Lower bounds from spin-reflection positivity for a 15-site piece of the square lattice in the attractive Hubbard model

The sites, with one orbital each, lie on a square grid:

 1   2   3   4   5
 6   7       8   9
10  11  12  13
    14  15

The 19 nearest-neighbour bonds are 1–2–3–4–5, 6–7, 8–9, 10–11–12–13, 14–15, 1–6, 2–7, 4–8, 5–9, 6–10, 7–11, 8–13, 11–14 and 12–15. The Hamiltonian is H = −Σ tᵢⱼhᵢⱼ + U Σ nᵢ↑nᵢ↓, where hᵢⱼ = Σσ (c†ᵢσ cⱼσ + h.c.) hops along a bond. The hopping tᵢⱼ is 0.3 on the diagonals 1–7, 2–6, 3–7, 3–8, 4–9, 5–8, 6–11, 7–10, 7–12, 8–12, 9–13, 10–14, 11–15, 12–14 and 13–15, and 1 on the other bonds, with U = −1.

E(N) is the lowest energy of this finite lattice model with N electrons. We certify E(4) and its even neighbours.

Bounds are rounded outwards (lower ones down, upper ones up), unless marked ≈. Differences and percentages come from the printed numbers.

Every multiplet of 4 electrons has a state with two of each spin. Its amplitudes form a 105×105 matrix W, indexed by the up and down occupations a and b. H acts as L(W) = TW + WT + D∘W, where T is the one-body operator for two spinless fermions, ∘ multiplies entries and D(a, b) = −a·b. So D is minus a Gram matrix.

Replacing a Hermitian W by |W| can't raise that term and changes no other, so some lowest state has W₀ ⪰ 0 (Lieb). If W ≻ 0 and L(W) ⪰ eW, then E(4) tr(W₀W) = tr(W₀L(W)) ≥ e tr(W₀W). This matrix form of Barta's bound needs only 105×105 factorizations for 11,025 amplitudes. The one-electron levels are −3.339, −2.633, −2.247, −1.022, −0.798, −0.299, 0.087, 0.392, 0.755, 0.834, 1.108, 1.364, 1.755, 1.914 and 2.130. W = 1 has L(W) = 2T − 2, so the lowest two give e ≈ 2×(−5.972) − 2 = −13.944. The best determinant found gives −12.28064 and a converged Lanczos vector −12.32536. Errors below are measured from the latter, as shares of the correlation energy between the two, 0.04472.

The matrix exp(−βT) is a number-projected BCS state, and multiplying its entries by exp(−gD), a Gutzwiller factor, keeps it positive. With tr W² = 1 and δ = 10⁻⁷ added to the diagonal, the largest e and the Rayleigh quotient bracket E(4) (a dash is below −100):

β | g = 0 | g = 0.05 | g = 0.1 | g = 0.2 | g = 0.3
0.3 | [−12.89, −7.9] | [−12.92, −7.7] | [−12.94, −7.5] | [−12.99, −7.1] | [−13.04, −6.7]
0.5 | [−12.62, −10.2] | [−12.65, −10.0] | [−12.67, −9.9] | [−12.71, −9.5] | [−12.76, −9.1]
0.7 | [−12.51, −11.2] | [−12.51, −11.2] | [−12.53, −11.1] | [−12.57, −10.8] | [−12.61, −10.5]
1.5 | [–, −12.09] | [−31, −12.10] | [−14.4, −12.11] | [−12.394, −12.07] | [−12.424, −11.98]
3 | [–, −12.227] | [−40, −12.250] | [−26, −12.263] | [−18.7, −12.258] | [−16.1, −12.20]
10 | [–, −12.276] | [−66, −12.299] | [−44, −12.313] | [−32, −12.311] | [−27, −12.264]

The best lower bound here, at β = 1.5 and g = 0.2, errs by 153%, and the best upper bound, at β = 10 and g = 0.1, by 28%. The latter state's own lower bound is worse than that of W = 1. Lanczos vectors grown from W = 1 needn't be positive, so δ is tuned for their lower bounds.

steps | least eigenvalue of W | δ | E(4) ≥ | error | E(4) ≤ | error
4 | −0.04 | 0.1 | −12.66 | 748% | −11.132 | >1000%
8 | −0.01 | 0.1 | −12.50 | 391% | −12.196 | 289%
12 | −0.004 | 0.1 | −12.72 | 882% | −12.3182 | 16%
16 | −10⁻⁴ | 0.001 | −12.44 | 256% | −12.32515 | 0.47%
24 | −10⁻⁵ | 3×10⁻⁴ | −12.357 | 71% | −12.32535 | 0.022%

After 61 Lanczos steps, W's eigenvalues begin 0.995, 0.052, 0.047, 0.038 and 0.028. With δ = 10⁻⁷ it proves −12.32537 ≤ E(4) ≤ −12.32536, in 0.06 s. Other sectors go the same way.

N | size of W | free electrons | E(N) ≥ | E(N) ≤ | E(N) − E(N − 2)
2 | 15 | −6.678 | −6.8019 | −6.8018 | –
4 | 105 | −11.944 | −12.3254 | −12.3253 | [−5.5236, −5.5234]
6 | 455 | −16.438 | −17.1554 | −17.1553 | [−4.8301, −4.8299]
8 | 1365 | −18.482 | −19.7378 | −19.7377 | [−2.5825, −2.5823]

So at N = 4 the next pair costs 0.6933 to 0.6937 more than the last, against 0.772 for free electrons.